Rydberg blockade on a 12-site patch of the square lattice, at detuning Δ = 1.5

12 atoms sit on a square grid of spacing 1 (dots are empty):
  .  1  2  .
  3  4  5  6
  7  8  9 10
  . 11 12  .
A radius of 2.1 blockades 38 pairs. No such pair may be doubly excited. In units of half the Rabi frequency, H = −Σ σˣᵢ − Δk on the allowed configurations, where k counts excited atoms and Δ = 1.5. Bound the lowest energy E₀.

Bounds, including those on Hψ/ψ, ⟨k⟩ and the cliques' levels, are rounded outwards (lower ones down, upper ones up). Widths come from the printed bounds.

Keeping the blockade only inside the cliques {1,3,5}, {2,6}, {4,7,8,9,11}, {10,12} enlarges the space, which can only lower the energy. Each clique is then a superatom whose drive grows as √size, with lowest level −(1.5 + √(2.25 + 4×5))/2 > −3.109, −(1.5 + √(2.25 + 4×3))/2 > −2.638 and −(1.5 + √(2.25 + 4×2))/2 > −2.351, so E₀ ≥ −3.109 − 2.638 − 2×2.351 = −10.449.

Off-diagonal elements are ≤ 0, so E₀ ≥ min Hψ/ψ for any ψ > 0 (Barta). The N(k) configurations with k excitations leave at most F(k) atoms free to be excited. Take ψ = 0.88ᵏ. Then Hψ/ψ (last column) is lowest for an excited set that leaves the most free:
k | N | such a set | its free atoms | F | −k/0.88 − 1.5k − 0.88F ≥
0 | 1 | {} | {1…12} | 12 | −10.56
1 | 12 | {1} | {6,7,9,10,11,12} | 6 | −7.92
2 | 28 | {1,6} | {7,11,12} | 3 | −7.92
3 | 16 | {1,6,7} | {12} | 1 | −8.79
4 | 2 | {1,6,7,12} | {} | 0 | −10.55
So this ψ gives E₀ ≥ −10.56. From above, ψ = 1.7ᵏ weights the rows by N×2.89ᵏ ≈ 1, 34.7, 234, 386, 140. The unrounded weights give ⟨k⟩ ≥ 2.790, so E₀ ≤ −(1.5 + 2/1.7)⟨k⟩ ≤ −7.46.

Now let ψ be any function of k. Barta gives E₀ ≥ −8.61 if every ratio r(k) = ψ(k+1)/ψ(k) has F(k)r(k) ≤ 8.61 − 1.5k − k/r(k−1). Rounding each down:
  r(0) = 8.61/12 → 0.717
  r(1) = (8.61 − 1.5 − 1/0.717)/6 → 0.952
  r(2) = (8.61 − 3 − 2/0.952)/3 → 1.169
  r(3) = (8.61 − 4.5 − 3/1.169)/1 → 1.543
and finally 8.61 − 6 − 4/1.543 ≈ 0.018 ≥ 0. This is a tridiagonal eigenproblem with squared off-diagonals (k+1)F(k) = 12, 12, 9, 4. Rayleigh's upper bound replaces F(k) by its mean (k+1)N(k+1)/N(k), giving 12, 2²×28/12 ≈ 9.33, 3²×16/28 ≈ 5.14, 4²×2/16 ≈ 2.00.

Or each excited atom brings its own factor:
atoms | neighbours | factor | true occupation ≈
1, 2, 3, 6, 7, 10, 11, 12 | 1: {2,3,4,5,8} | 1.11 | 0.36
4, 5, 8, 9 | 4: {1,2,3,5…9,11} | 0.18 | 0.002
Of the 59 configurations, none is worse than the first of these three:
  {2,3,10,11} excited, none free: −6 − 4/1.11 ≥ −9.604
  none excited, all free: −8×1.11 − 4×0.18 ≥ −9.600
  {5,7} excited, none free: −3 − 1/0.18 − 1/1.11 ≥ −9.457
So E₀ ≥ −9.604, against −10.56 with one factor.

Barta's and Rayleigh's bounds, each optimized separately, with parameters counted after symmetry and widths relative to the 2.1683 that driving provably gains below −6:
  ψ(k), from the two tridiagonal eigenvalues (4 parameters): [−8.6048, −7.6605], 44%
  a factor per excited atom (2 parameters): [−9.5974, −7.8448], 81%
  × a function of k (5 parameters): [−8.5010, −7.9485], 25%
  × a factor per free atom (7 parameters): [−8.3232, −8.1091], 9.9%
  × pair factors at distance 2 in the blockade graph (9 parameters): [−8.1906, −8.1663], 1.1%
  eigenvector (all 59 configurations): [−8.1684, −8.1683]

Eigenvectors also give E₀ ≥ −7.483 at Δ = 1.25 and −8.9198 at 1.75. By concavity in Δ, the ground state's ⟨k⟩ lies between 4(8.1683 − 7.483) = 2.7412 and 4(8.9198 − 8.1683) = 3.006.